Bounds on the spread of a 5σ hole in AlB

AlB has a bond of 2.49 Å, with z pointing from Al to B. Ĥ is the Coulomb Hamiltonian of 6 electrons (12 more are frozen) in 8 orbitals: 5σ² 6σ² 7σ² of Hartree–Fock (RHF) in cc-pVTZ, and the 5 virtual combinations closest to the STO-3G space. Its rounded integrals define a finite-basis problem, not the continuum one. Energies are in eV, with totals counted from E(RHF) = −266.418 Eh. The Fock levels are 5σ −14.66 (71% on B), 6σ −10.21 (64% on Al), 7σ −6.30 (58% on B), 2π 4.65 (78% on B), 3π 7.19 (78% on Al) and 8σ 10.14 (63% on Al). Percentages are uncertified weights of orbitals on atoms and, below, of vectors in excitations i → a of the RHF determinant (only the largest are listed).

ψ is the lowest of 328 ¹A₁ states (in C₂v). An electron is suddenly removed from 5σ. Bound the probability F(t) that the ion is left less than t above ψ, from k Lanczos steps on the normalized hole state. Their diagonal and off-diagonal elements a_k and b_k are fixed by its first 2k energy moments (ψ comes from an untimed, verified diagonalization). Bounds are rounded outwards. Widths are taken from the printed bounds; other table entries, intermediate steps and diagnostics use unrounded values.

The 5σ spin orbital has occupation 0.9706, and its hole spreads over 264 ²A₁ states with mean a₁ = 15.162, against Koopmans' 14.66. The variance, b₁² = 3.060², is 34% 6σ 7σ → 8σ, 32% 5σ 7σ → 8σ and 12% 5σ 6σ → 8σ. By Cantelli, F(11) ≤ 3.060²/(3.060² + 4.162²) ≈ 0.351 and F(23) ≥ 7.838²/(3.060² + 7.838²) ≈ 0.867.

With a₂ = 24.570 and b₂ = 5.797, the orthonormal polynomials at t = 17 are p₁ = 1.838/3.060 = 0.6007 and p₂ = (−7.570×0.6007 − 3.060)/5.797 = −1.3123. So a line at 17 can hold at most 1/(1 + 0.6007² + 1.3123²) ≈ 0.325. It does so when the Lanczos matrix is extended to 3×3 with the diagonal element 17 − 5.797×0.6007/(−1.3123) ≈ 19.7, which gives the rounded weights 0.6411 at 13.5, 0.3245 at 17 and 0.0344 at 28.9. By the Chebyshev–Markov–Stieltjes inequalities, its weight below t, without and with that line, encloses the true one: F(17) is in [0.641, 0.966]. No gap is needed.

The chain goes on with (a, b) = (30.7, 8.0), (26.6, 12.3), …, and 32 steps take 2 ms. The table bounds F(t), and its last row the most that any cell of a fine partition of the energy axis can hold:
t | k = 1 | k = 2 | k = 4 | k = 8 | k = 16 | k = 32
11 | [0, 0.351] | [0, 0.101] | [0, 0.015] | [0, 0.007] | [0, 0.002] | [0.001, 0.002]
13 | [0, 0.667] | [0, 0.440] | [0, 0.187] | [0, 0.086] | [0.001, 0.013] | [0.001, 0.002]
14 | [0, 0.874] | [0, 0.854] | [0, 0.850] | [0, 0.839] | [0.001, 0.829] | [0.193, 0.813]
15 | [0, 0.998] | [0.116, 0.953] | [0.472, 0.905] | [0.657, 0.882] | [0.788, 0.853] | [0.812, 0.816]
16 | [0.069, 1] | [0.445, 0.961] | [0.702, 0.916] | [0.785, 0.892] | [0.818, 0.875] | [0.849, 0.853]
17 | [0.264, 1] | [0.641, 0.966] | [0.776, 0.927] | [0.820, 0.905] | [0.837, 0.892] | [0.850, 0.878]
19 | [0.611, 1] | [0.796, 0.976] | [0.832, 0.954] | [0.850, 0.936] | [0.872, 0.911] | [0.884, 0.898]
23 | [0.867, 1] | [0.886, 0.997] | [0.898, 0.994] | [0.909, 0.990] | [0.928, 0.980] | [0.947, 0.969]
any one line | ≤ 1 | ≤ 0.94 | ≤ 0.88 | ≤ 0.87 | ≤ 0.84 | ≤ 0.81

Diagonalization (uncertified) finds the main lines 0.80 at 13.99 (74% 5σ hole), 0.037 at 15.36 (34% 7σ² → 8σ), 0.031 at 17.08 (22% 6σ 7σ² → 2π 3π) and 0.034 at 20.92 (30% 6σ 7σ → 8σ). The widest interval left, at t = 14, is 0.01 eV from the line at 13.99. By k = 32, at least 19% of the 5σ hole is provably outside its strongest line.

For each hole, the same bounds on F at a window's two ends bound the weight in it:
hole | occupation | a₁ | b₁ | k | heaviest Ritz line | window | weight in it
5σ | 0.971 | 15.16 | 3.06 | 32 | 0.802 at 13.99 | 12 to 16 | [0.847, 0.851]
6σ | 0.969 | 10.74 | 2.75 | 32 | 0.899 at 9.99 | 8 to 12 | [0.899, 0.900]
7σ | 0.982 | 6.47 | 2.72 | 32 | 0.968 at 6.00 | 4 to 8 | [0.967, 0.968]